Handy–Bessis bounds for the potential −1/r + r⁴ (four dimensions, ℓ = 0)

A particle in four dimensions has H = ½p² + V(r), with V = −1/r + r⁴ and ħ = m = 1. Its angular momentum is ℓ = 0. Bound the lowest level of this sector, E₀.

Bounds, including derived ones, are rounded outwards (lower ones down, upper ones up). Widths come from the printed numbers.

The reduced radial function u obeys −0.5u″ + Uu = Eu, with U = 0.375r⁻² − r⁻¹ + r⁴, and vanishes at the origin like r^(3/2). The lowest state has no node, so μₜ = ∫rᵗ Gu dr, with G = r^(3/2), are the moments of a positive measure. For a test function Gh, (H − E)Gh = GR with
  R = −0.5h″ − 1.5r⁻¹h′ + (r⁴ − r⁻¹ − E)h.
At E = E₀, ∫GRu dr = 0. Taking h = rᵗ gives
  μₜ₊₄ − Eμₜ − μₜ₋₁ − 0.5t(t + 2)μₜ₋₂ = 0
With μ₀ = 1, in terms of E, μ₁, μ₋₁, μ₂ and μ₃,
  μ₄ = E + μ₋₁
  μ₅ = 1 + Eμ₁ + 1.5μ₋₁
  μ₆ = 4 + μ₁ + Eμ₂
  μ₇ = 7.5μ₁ + μ₂ + Eμ₃

Their Hankel matrix must be positive, also when weighted by r⁻¹. For instance,
  μ₂μ₄ − μ₃² = Eμ₂ + μ₂μ₋₁ − μ₃² ≥ 0
  μ₃μ₅ − μ₄² = −E² + μ₃ − 2Eμ₋₁ + Eμ₁μ₃ + 1.5μ₃μ₋₁ − μ₋₁² ≥ 0
Where that fails, some h has R > 0, which the integral above forbids at E₀. At E = 1.4,
  h = r² − 3.6r + 3.4
  h′ = 2r − 3.6
  h″ = 2
  R = r⁶ − 3.6r⁵ + 3.4r⁴ − 1.4r² + 4.04r − 5.16 + 2r⁻¹
R is positive for r > 0, with minimum 0.15 at r ≈ 0.768. As h > 0 too, the local energy E + R/h exceeds E, and E₀ > 1.4 (Barta).
At E = 2.3,
  h = r⁴ − 4.7r³ + 5.5r² + 3r − 6.25
  h′ = 4r³ − 14.1r² + 11r + 3
  h″ = 12r² − 28.2r + 11
  R = r⁸ − 4.7r⁷ + 5.5r⁶ + 3r⁵ − 8.55r⁴ + 9.81r³ − 19.95r² + 22.85r − 10.625 + 1.75r⁻¹
R is positive for r > 0, with minimum 0.060 at r ≈ 1.10. Here h changes sign at r ≈ 1.69. Kept only where h < 0, so that hR < 0, the test function is a trial state of energy below E, so E₀ < 2.3.
The table has the best bounds found as more moments are used, each with an exactly checked h. Diagonalization guides the search for E. The interval's width is relative to the first excitation energy in this sector, E₁ − E₀ ≈ 5.30.

moments up to | matrix size | E₀ | width | seconds
r⁴ | 3 | none | — | 0.02
r⁶ | 4 | ≥ 1.59 | — | 0.03
r⁸ | 5 | [1.60, 2.21] | 0.12 | 0.03
r¹⁰ | 6 | [2.017, 2.17] | 0.029 | 0.03
r¹² | 7 | [2.023, 2.054] | 0.0058 | 0.04
r¹⁴ | 8 | [2.0455, 2.0517] | 0.0012 | 0.06
r¹⁶ | 9 | [2.0462, 2.04741] | 2.3×10⁻⁴ | 0.06
r²⁰ | 11 | [2.047053, 2.047093] | 7.5×10⁻⁶ | 0.09
r²⁴ | 13 | [2.0470781, 2.04707936] | 2.4×10⁻⁷ | 0.2

With moments up to r¹⁰: without the matrix weighted by r⁻¹, only E₀ ≥ 1.94 is found. Any positive factor may multiply both the measure and the test function, which changes the recursion. With moments up to r¹⁰, and factors scaled to the diagonalized state's size:

factor | E₀ | width
exp(−r) | [1.97, 2.12] | 0.028
exp(−2r) | [1.94, 2.077] | 0.026
exp(−6r) | [1.85, 2.16] | 0.058
exp(−0.5r²) | [2.019, 2.058] | 0.0074
exp(−1.3r²) | [2.0447, 2.058] | 0.0025
exp(−3r²) | [−14.6, 2.39] | 3.2

With the factor exp(−1.3r²),
  R = −0.5h″ + (2.6r − 1.5r⁻¹)h′ + (r⁴ − 3.38r² + 5.2 − r⁻¹ − E)h
  μₜ₊₄ − 3.38μₜ₊₂ + [2.6(t + 2) − E]μₜ − μₜ₋₁ − 0.5t(t + 2)μₜ₋₂ = 0
At E = 1.96,
  h = r⁴ − 8r³ + 20r² − 15.4r + 22
  h′ = 4r³ − 24r² + 40r − 15.4
  h″ = 12r² − 48r + 40
  R = r⁸ − 8r⁷ + 16.62r⁶ + 11.64r⁵ − 31.96r⁴ − 37.268r³ + 90.44r² − 49.936r + 6.68 + 1.1r⁻¹
R is positive for r > 0, with minimum 0.32 at r ≈ 0.995. Also h > 0, so E₀ > 1.96.
At E = 2.064,
  h = r⁴ − 5.4r² + 5.28r − 10.4
  h′ = 4r³ − 10.8r + 5.28
  h″ = 12r² − 10.8
  R = r⁸ − 8.78r⁶ + 5.28r⁵ + 21.388r⁴ − 18.8464r³ − 21.8624r² + 35.68608r − 16.2944 + 2.48r⁻¹
R is positive for r > 0, with minimum 0.032 at r ≈ 0.432. Here h changes sign at r ≈ 2.26, so E₀ < 2.064.

moments up to | E₀ with this factor | width | seconds
r⁴ | none | — | 0.01
r⁶ | [1.58, 2.7] | 0.21 | 0.02
r⁸ | [1.98, 2.059] | 0.015 | 0.03
r¹⁰ | [2.0447, 2.058] | 0.0025 | 0.03
r¹² | [2.0465, 2.0480] | 2.8×10⁻⁴ | 0.04
r¹⁴ | [2.04693, 2.047112] | 3.4×10⁻⁵ | 0.06
r¹⁶ | [2.0470767, 2.047099] | 4.2×10⁻⁶ | 0.07
r²⁰ | [2.04707872, 2.04707901] | 5.5×10⁻⁸ | 0.2

Let E* be the lowest level for ℓ = 1. With test functions r^(5/2) exp(−1.3r²) h,
  R = −0.5h″ + (2.6r − 2.5r⁻¹)h′ + (r⁴ − 3.38r² + 7.8 − r⁻¹ − E)h
  μₜ₊₄ − 3.38μₜ₊₂ + [2.6(t + 3) − E]μₜ − μₜ₋₁ − 0.5t(t + 4)μₜ₋₂ = 0
  μ₄ = −7.8 + E + μ₋₁ + 3.38μ₂
  μ₅ = 1 − 10.4μ₁ + Eμ₁ + 2.5μ₋₁ + 3.38μ₃
  μ₆ = (−50910 + 8450E + 2500μ₁ + 8450μ₋₁ − 3939μ₂ + 2500Eμ₂)/2500
At E = 4.47,
  h = r⁴ − 7r³ + 14r² − 9r + 13.4
  h′ = 4r³ − 21r² + 28r − 9
  h″ = 12r² − 42r + 28
  R = r⁸ − 7r⁷ + 10.62r⁶ + 14.66r⁵ − 20.19r⁴ − 48.49r³ + 65.128r² + 6.13r − 30.378 + 9.1r⁻¹
R is positive for r > 0, with minimum 0.096 at r ≈ 1.20. Also h > 0, so E* > 4.47.
At E = 4.61,
  h = r⁴ − 4.3r² + 3.47r − 10.3
  h′ = 4r³ − 8.6r + 3.47
  h″ = 12r² − 8.6
  R = r⁸ − 7.68r⁶ + 3.47r⁵ + 17.824r⁴ − 12.7286r³ − 17.263r² + 24.3913r − 10.527 + 1.625r⁻¹
R is positive for r > 0, with minimum 0.044 at r ≈ 0.805. Here h changes sign at r ≈ 2.20, so E* < 4.61.
Moments up to r²⁰ put E* in [4.57961516, 4.57961560], and E* − E₀ in [2.53253615, 2.53253688].